Temple's bound for H₆⁵⁺ as a piece of the triangular lattice

Nuclei 1–6, each of charge 1, are fixed in the xy plane at (0,1), (2,1), (3,0), (3,2), (4,3) and (6,3), with x in units of 0.6 and y in units of 0.6√3. An electron in ℝ³, at distances r₁, …, r₆ from them, has H = −½Δ − 1/r₁ − … − 1/r₆ in atomic units. We enclose its ground energy E from a trial function's mean ⟨H⟩ and variance σ².

Bounds are rounded outwards (lower ones down, upper ones up), and gaps come from the printed numbers. Each basis's ⟨H⟩ and Eckart's numerator are rounded up, and ρ and Eckart's denominator down.

The point group is Cs, and no two sites are equivalent. The distances, which the sums use unrounded, are
site | to 1 | to 2 | to 3 | to 4 | to 5 | to 6 | others' charge/distance, summed | ⟨H⟩ in its 1s orbital
1 | 0 | 1.2 | 2.08 | 2.08 | 3.17 | 4.16 | 2.35 | −2.64
2 | 1.2 | 0 | 1.2 | 1.2 | 2.4 | 3.17 | 3.23 | −3.22
3 | 2.08 | 1.2 | 0 | 2.08 | 3.17 | 3.6 | 2.39 | −2.67
4 | 2.08 | 1.2 | 2.08 | 0 | 1.2 | 2.08 | 3.11 | −3.21
5 | 3.17 | 2.4 | 3.17 | 1.2 | 0 | 1.2 | 2.71 | −2.86
6 | 4.16 | 3.17 | 3.6 | 2.08 | 1.2 | 0 | 2.15 | −2.45

The ground state has no node, so the group leaves it unchanged, and all trial functions below are invariant too. If ρ is at most the next level of that symmetry, then ⟨(H−E)(H−ρ)⟩ ≥ 0, so E ≥ ⟨H⟩ − σ²/(ρ − ⟨H⟩) once ⟨H⟩ < ρ. Birman–Schwinger with N Sturmian shells on each of the 6 sites and a bounded tail certifies these floors under the first three such levels:
N | lowest | second | third | time
2 | −4.32 | −4.07 | −3.66 | 30 ms
4 | −3.71 | −3.19 | −2.61 | 50 ms
6 | −3.65 | −3.09 | −2.48 | 0.1 s
8 | −3.65 | −3.07 | −2.46 | 0.7 s
10 | −3.637 | −3.061 | −2.450 | 2.7 s
So take ρ = −3.07.

As a first trial function u, add up
−e^(−0.25r₁²) + 3e^(−2r₁²);
5e^(−0.25r₂²) + 10e^(−2r₂²);
−e^(−0.25r₃²) + 3e^(−2r₃²);
e^(−0.25r₄²) + 9e^(−2r₄²);
4e^(−2r₅²);
e^(−2r₆²).
With T = −½Δ and V = T − H, normalized u has ⟨T⟩ = 0.912, ⟨V⟩ = 4.465, ‖Tu‖² = 2.61, 2⟨Tu,Vu⟩ = 11.38 and ⟨V²⟩ = 22.41. So ⟨H⟩ is in [−3.553, −3.552] and σ² = ‖Hu‖² − ⟨H⟩² ≈ 2.61 − 11.38 + 22.41 − 12.62, from unrounded integrals, is at most 1.02, which gives E ≥ −3.553 − 1.02/0.482 ≥ −5.67.

Now give each site Gaussians with exponents 0.05×2.5ʲ, j = 0–31 for s, 1–10 for p, 1–6 for d and 2–4 for f, and keep their combinations of that symmetry; the interval integrals take 20 s. Temple uses the Ritz vector, and Lehmann's bound is Temple's maximized over the basis, which grows in j or in angular momentum, whichever gives the smaller σ². The split is the percentage of σ² within 0.08 of a site, from 0.08 to 0.8, and beyond 0.8 (uncertified).
basis | size | ⟨H⟩ | σ² ≤ | split | Temple | Lehmann | its gap/(−E)
s, j≤3 | 24 | −3.566 | 0.955 | 37/53/10 | −5.50 | −5.37 | 50%
s, j≤6 | 42 | −3.627 | 0.440 | 82/16/2 | −4.42 | −4.36 | 20%
s, j≤10 | 66 | −3.628 | 0.105 | 72/22/6 | −3.82 | −3.81 | 5.0%
s, j≤15 | 96 | −3.6289 | 0.0373 | 24/59/17 | −3.696 | −3.690 | 1.7%
sp, j≤15 | 216 | −3.6330 | 0.0125 | 66/24/10 | −3.656 | −3.654 | 0.58%
sp, j≤20 | 246 | −3.63303 | 0.00522 | 20/57/23 | −3.6424 | −3.6412 | 0.22%
spd, j≤20 | 354 | −3.63340 | 0.000903 | 90/7/3 | −3.6351 | −3.6350 | 0.044%
spd, j≤25 | 384 | −3.633403 | 0.000180 | 48/36/16 | −3.63373 | −3.63371 | 0.0084%
spd, j≤31 | 420 | −3.633403 | 0.000104 | 8/63/29 | −3.63359 | −3.63357 | 0.0046%
spdf, j≤31 | 492 | −3.633405 | 6.70×10⁻⁵ | 12/69/19 | −3.63353 | −3.63352 | 0.0032%
In the last row Temple's bound is 6.70×10⁻⁵/0.563 ≈ 0.00012 under ⟨H⟩, and beats the Sturmian floor −3.637.

Raising the top exponent from 4.5×10⁶ to 4.4×10⁸ divides σ² by 5.0 and lifts Temple's bound by 0.0014, while the unrounded ⟨H⟩ moves by less than 10⁻⁹. A missing cusp costs variance in proportion to (charge × ψ)² at the site. The best ψ has |ψ| = 0.24 at {1}, |ψ| = 0.65 at {2}, |ψ| = 0.25 at {3}, |ψ| = 0.59 at {4}, |ψ| = 0.27 at {5} and |ψ| = 0.094 at {6}, which, counting every site, predicts shares of 6%, 43%, 6%, 36%, 8% and 1% (rounded to total 100%); within 0.08 of the sites, the row spd, j≤20 has 6%, 43%, 7%, 36%, 7% and 1% (rounded to total 100%).

Leaving out some of the 492 functions moves the two unrounded bounds as follows:
left out | ⟨H⟩ rises by | Lehmann falls by
j>10 | 6.1×10⁻⁶ | 0.13
exponents up to 0.125 | 2.1×10⁻⁶ | 2.1×10⁻⁵
p | 0.00016 | 0.0071
d | 0.00017 | 0.0045
f | 2.0×10⁻⁶ | 5.6×10⁻⁵
those on {1} | 0.0020 | 0.0093
those on {2} | 0.014 | 0.038
those on {3} | 0.0022 | 0.010
those on {4} | 0.012 | 0.062
those on {5} | 0.0024 | 0.0034
those on {6} | 0.00037 | 0.0012

The second level's floor from N = 2, −4.07, is under E itself and can't serve as ρ. With ρ = −3.19 from N = 4, Temple's last gap would be 0.00015 in place of 0.00012. Lehmann's method with two levels under ρ = −2.45 gives E ≥ −3.63346. Its floor for the second level of this symmetry, with the second Ritz value, puts that level in [−3.054986, −3.054897], which is [0.57841, 0.57857] above E. By Eckart's inequality, at most (⟨H⟩ − E)/(ρ − E) ≤ 5.5×10⁻⁵/0.563 ≤ 9.8×10⁻⁵ of the last Ritz vector's squared norm lies outside the true state. Altogether −3.63346 ≤ E ≤ −3.633405.